A one-dimensional cluster ABCD with contact forces

The real line holds one particle A of mass 3, one particle B of mass 9, one particle C of mass 1 and a fixed centre D. H = Σpᵢ²/2mᵢ + Σgᵢⱼδ(xᵢ − xⱼ) over six pairs (ħ = 1), where g(AB) = −2, g(AC) = −1, g(AD) = 0, g(BC) = 1, g(BD) = −4 and g(CD) = −1. Is ABCD stable, and where is the bottom E of its spectrum?

Decimal bounds, including those on the margin of stability, are rounded outwards (lower ones down, upper ones up). Percentages come from the printed bounds.

A pair of reduced mass μ has the cusp exp(−κ|x|), with κ = −μg: κ(AB) = 2 × 9/4 = 9/2, κ(AC) = 1 × 3/4 = 3/4, κ(AD) = 0 × 3 = 0, κ(BC) = −1 × 9/10 = −9/10, κ(BD) = 4 × 9 = 36 and κ(CD) = 1 × 1 = 1. So AB is bound at −½ × 9/2 × 2 = −9/2, AC is bound at −½ × 3/4 × 1 = −3/8, BD is bound at −½ × 36 × 4 = −72 and CD is bound at −½ × 1 × 1 = −1/2.

Share each particle's kinetic energy equally among its attractive pairs (two for A, two for B, two for C), which then have reduced masses μ(AB) = 9/2, μ(AC) = 3/2, μ(BD) = 18 and μ(CD) = 2. Dropping the BC repulsion leaves E ≥ −Σμg²/2 = −619/4 = −154.7500.

Barta: E is at least the least Hψ/ψ of any positive ψ. The product ψ of the six cusps cancels every δ, and decays in each gap at the rate a = Σκ of the pairs spanning it. With vᵢ = −∂ᵢ ln ψ/mᵢ, the twelve orderings up to reflection have
ordering | a | v | Hψ/ψ = −Σ½mv² | probability, rounded to sum to 1
ABCD | 21/4, 717/20, 37 | −7/4, −17/5, −23/20, 0 | −2291/40 | 0.0050
ABDC | 21/4, 717/20, 17/20 | −7/4, −17/5, 0, 17/20 | −2279/40 | 0.2158
ACBD | 21/4, 23/5, 37 | −7/4, 13/20, −18/5, 0 | −505/8 | 0.0386
ACDB | 21/4, 23/5, 198/5 | −7/4, 13/20, 0, 22/5 | −3677/40 | 0.0361
ADBC | 21/4, 169/4, 17/20 | −7/4, 0, 23/5, 17/20 | −4007/40 | 0.1831
ADCB | 21/4, 169/4, 198/5 | −7/4, 0, 53/20, 22/5 | −3809/40 | 0.0039
BACD | 198/5, 717/20, 37 | −22/5, 5/4, −23/20, 0 | −721/8 | 0.0007
BADC | 198/5, 717/20, 17/20 | −22/5, 5/4, 0, 17/20 | −3593/40 | 0.0286
BCAD | 198/5, 169/4, 37 | −22/5, −53/20, 7/4, 0 | −3809/40 | 0.0006
BDAC | 198/5, 23/5, 17/20 | −22/5, 0, 5/4, 17/20 | −3593/40 | 0.2230
CABD | 17/20, 23/5, 37 | −17/20, −5/4, −18/5, 0 | −2441/40 | 0.2386
CBAD | 17/20, 169/4, 37 | −17/20, −23/5, 7/4, 0 | −4007/40 | 0.0260
The least value, in ADBC and CBAD, proves E ≥ −4007/40 = −100.1750. The probabilities go as 1/Πa, and averaging with their unrounded values gives E ≤ −76.9339.

The v need not be a gradient. Squaring ∂ᵢ + mᵢvᵢ proves E ≥ −max Σ½mv² whenever the separation speeds of two neighbours, before and after their exchange, add up to at least −2g: 4 for AB, 2 for AC, 0 for AD, −2 for BC, 8 for BD and 2 for CD. The centre D keeps v = 0. The optimum rounds to this, with v reversed and negated in mirror images.
ordering | v | Σ½mv²
ABCD | −2.57, −3.89, −1.07, 0 | 78.57425
ABDC | −2.27, −3.95, 0, 0.93 | 78.37305
ACBD | −2.13, 0.84, −3.98, 0 | 78.43995
ACDB | −1.88, 0.67, 0, 4.02 | 78.24785
ADBC | −1.68, 0, 4.05, 0.77 | 78.3413
ADCB | −1.74, 0, 2.67, 3.95 | 78.3171
BACD | −4.09, 1.23, −1.18, 0 | 78.242
BADC | −4.06, 1.62, 0, 0.82 | 78.449
BCAD | −3.95, −2.67, 1.74, 0 | 78.3171
BDAC | −4.05, 0, 1.62, 1.07 | 78.3203
CABD | −1.25, −2.22, −3.95, 0 | 78.3851
CBAD | −0.77, −4.05, 1.68, 0 | 78.3413
In ADBC, for instance, AD has 1.68 − 1.68 = 0 with DABC, DB has 4.05 + 3.95 = 8 with ABDC and BC has −3.28 + 1.28 = −2 with ADCB. Hence E ≥ −78.57425.

For an upper bound, let the rate in a gap depend freely on the two groups that it separates: a = 5.8 for A–BCD, 38.1 for B–ACD, 0.93 for C–ABD, 39.6 for D–ABC, 38.8 for AB–CD, 5.8 for AC–BD and 39.6 for AD–BC.
ordering | probability, rounded to sum to 1 | v | Σ½mv² | contacts Σga
ABCD | 0.0050 | −29/15, −11/3, −0.8, 0 | 66.43 | −11.6 + 38.8 − 39.6 = −12.4
ABDC | 0.2151 | −29/15, −11/3, 0, 0.93 | 66.54 | −11.6 − 155.2 − 0.93 = −167.73
ACBD | 0.0338 | −29/15, 0, −169/45, 0 | 69.08 | −5.8 + 5.8 − 158.4 = −158.4
ACDB | 0.0351 | −29/15, 0, 0, 127/30 | 86.25 | −5.8 − 5.8 − 152.4 = −164
ADBC | 0.2108 | −29/15, 0, 1289/300, 0.93 | 89.12 | −158.4 + 0.93 = −157.47
ADCB | 0.0051 | −29/15, 0, 1.5, 127/30 | 87.38 | −39.6 + 38.1 = −1.5
BACD | 0.0008 | −127/30, −7/30, −0.8, 0 | 81.05 | −76.2 − 38.8 − 39.6 = −154.6
BADC | 0.0327 | −127/30, −7/30, 0, 0.93 | 81.16 | −76.2 − 0.93 = −77.13
BCAD | 0.0008 | −127/30, −1.5, 0, 0 | 81.77 | 38.1 − 39.6 = −1.5
BDAC | 0.2191 | −127/30, 0, 487/300, 0.93 | 85.03 | −152.4 − 0.93 = −153.33
CABD | 0.2108 | −0.93, −487/300, −169/45, 0 | 67.85 | −0.93 − 11.6 − 158.4 = −170.93
CBAD | 0.0309 | −0.93, −1289/300, 0, 0 | 83.51 | 0.93 − 79.2 = −78.27
The unrounded entries give E ≤ −77.6012, and sums of 3, 8 and 24 such functions give −77.7439, −77.9145 and −77.9491 (0.88 s).

Against E ≤ −77.9491, relative gaps are 99% for shared kinetic energy, 29% for Barta and 0.52% for the unrounded v, whose bound is −78.3561 (20 ms). Dropping the BC repulsion lowers that to −79.549. Uncertified, the optimum's multipliers (and the trial state) give probability 0.240 (0.227) to ADBC, 0.210 (0.217) to BDAC and 0.211 (0.215) to ABDC, the trial state's three likeliest orderings, while ⟨δ⟩ is 5.74 (5.30) for AB, 0.95 (0.88) for AC, 4.96 (5.00) for AD, 0.81 (0.82) for BC, 36.06 (36.11) for BD and 0.85 (0.85) for CD.

The same bound on the fragments gives thresholds of at least −77.8564 for C + ABD, −579/8 for AC + BD, at least −72.0004 for A + BCD, −5 for AB + CD, at least −4.5289 for D + ABC, at least −1.1627 for B + ACD and 0 for AD + BC. So ABCD is stable, by at least 0.0927, or about 0.12% of |E|.